Seven neutrons in the 0g9/2 shell with a delta force: bounds on the lowest I = 9/2 level

Seven neutrons occupy one j = 9/2 orbit, a finite basis of 10 states, as in the simplest model of ⁷⁵Ni on a ⁶⁸Ni core. In MeV,
H = −2 n₀ − 0.48 n₂ − 0.25 n₄ − 0.15 n₆ − 0.08 n₈,
where n_J counts the pairs of angular momentum J = 0, 2, …, 8. The pair energies are those of an attractive contact force, scaled and rounded. Bound E, the lowest of the two levels with total spin I = 9/2.

After allowing for any numerical error, bounds are rounded outwards (lower ones down, upper ones up), and the certificate's collected terms down. Gaps and percentages come from the printed numbers.

⟨H⟩ depends only on the mean n_J ≥ 0, so minimizing it under any conditions that every state obeys bounds E from below. There are 7·6/2 = 21 pairs, so E ≥ 21·(−2) = −42. Written as a sum over pairs, I² fixes X = 6 n₂ + 20 n₄ + 42 n₆ + 72 n₈ at I(I + 1) + 7·5·j(j + 1) = 99/4 + 3465/4 = 891. These sum rules give −18.240, at n₀ = 69/8 and n₈ = 99/8.

The square of the rank-k multipole operator (k = 2, …, 9) can't be negative. Recoupled into pairs, it is G_k = 7 + 2 Σ R_k(J) n_J ≥ 0, with R_k(J) = −10{9/2 9/2 J; 9/2 9/2 k} (a 6j symbol). The three holes form pairs too. In a channel of w = 2J + 1 states, reordering the operators counts h_J = n_J + w(1 − 2·7/10) ≥ 0 of them, so n₀ ≥ 2/5, n₂ ≥ 2, n₄ ≥ 18/5, n₆ ≥ 26/5 and n₈ ≥ 34/5. With v particles unpaired (the seniority), the quasi-spin Casimir gives n₀ = (7 − v)(5 − v)/20. The levels divide into 1 with v = 1 and 1 with v = 3, so n₀ ≤ 6/5.

Of these 14 inequalities the minimum violates eight. Each step imposes the violated one that raises the bound most. Only the closest runners-up are named, and bounds come from the unrounded minima.
1. Imposing n₀ ≤ 6/5 gives E ≥ −7.224, at n₀ = 6/5, n₂ = 81/10 and n₈ = 117/10. In its place, G₉ (which was −10) would give −9.028, G₃ (which was −22) would give −9.055 and G₅ (which was −16) would give −9.279.
2. G₃ = 7 − (858 n₀ + 299 n₂ − 347 n₄ − 160 n₆ + 420 n₈)/429 is −12.5 there. Imposing G₃ ≥ 0 gives E ≥ −6.082, at n₀ = 6/5, n₂ = 121/35, n₆ = 143/14 and n₈ = 429/70. In its place, G₉ (which was −4.2) would give −6.226, n₆ ≥ 26/5 would give −6.643 and n₄ ≥ 18/5 would give −6.702.
3. Imposing n₄ ≥ 18/5 gives E ≥ −6.075, at n₀ = 6/5, n₂ = 19/7, n₄ = 18/5, n₆ ≈ 5.61 and n₈ ≈ 7.88. In its place, G₆ (which was −3.7) would give −6.078.
Now all 14 hold. For a certificate, subtract the conditions with rounded multipliers, collect terms, and give all 21 pairs the lowest coefficient:
H ≥ H − 1.3622 (6/5 − n₀) − 0.091371 G₃ − 0.0020952 h₄ − 0.0064511 (X − 891)
≥ 3.48123 − 0.45506 n₀ − 0.45503 n₂ − 0.45503 n₄ − 0.45503 n₆ − 0.45503 n₈
≥ 3.48123 − 21·0.45506 ≥ −6.076. The unrounded certificate, which isn't printed, proves the stronger −6.075.
Leaving out one group at a time, the linear program falls to −6.631 without seniority, to −6.120 without the odd-rank G_k and to −6.078 without the hole pairs, and can spare the even-rank G_k.

Trial states in this sector bound E from above. The one of seniority 1, with n_J ≈ 1.20, 2.25, 4.05, 5.85, 7.65, gives E ≤ −5.981. One of greatest G₂, with n_J ≈ 1.15, 2.17, 4.46, 5.43, 7.78, gives E ≤ −5.895. The best I = 9/2 vector in 7 determinants (8 ms), with n_J ≈ 1.20, 2.25, 4.05, 5.85, 7.65, gives E ≤ −5.982. The best vector's excess of 0.094 MeV over −6.076 comes from the certificate's terms (multiplier times value in the unrounded state), led by 0.091371·1.00 for G₃ (97%).

For O of the form a†a†a† (T1) or a†a†a (T2), the three-body terms of O†O + OO† ≥ 0 cancel, which leaves 22 matrix conditions on the n_J, of size ≤ 5. Step 3 violates four, above all T2 at rank 3/2. That one implies −163 n₀ − 70 n₂ + 194 n₄ + 88 n₆ − 110 n₈ ≥ 0, where step 3 has −60, and this cut alone gives −6.049. With all 22, a minimum (uncertified) has n_J ≈ 1.20, 2.52, 3.85, 5.59, 7.83.
conditions | E ≥ | gap | time
sum rules | −18.240 | 919% | <1 ms
linear program | −6.075 | 7.0% | 1 ms
+ T1 | −6.075 | 7.0% | 20 ms
+ T2 | −6.040 | 4.3% | 40 ms
Gaps to the upper bound are shares of the 1.334 MeV of binding below −4.648, the mean energy of all states. So −6.040 ≤ E ≤ −5.982 MeV, with the lower bound from the T2 row, whose own certificate isn't printed.

Nearby spins have these numbers of levels, two lower bounds and upper bound.
I | levels | linear program | + T1, T2 | E ≤
3/2 | 1 | −5.07 | −4.99 | −4.65
5/2 | 1 | −5.04 | −4.99 | −4.76
7/2 | 1 | −4.99 | −4.95 | −4.92
9/2 | 2 | −6.08 | −6.04 | −5.98
11/2 | 1 | −4.87 | −4.84 | −4.65
13/2 | 1 | −4.79 | −4.75 | −4.67
15/2 | 1 | −4.70 | −4.65 | −4.42
17/2 | 1 | −4.60 | −4.54 | −4.40
The ground state lies at or below −5.98. Run on all 9 possible spins, listed or not, the linear program proves that it has I = 9/2, the least bound among the rest being −5.07 at I = 3/2.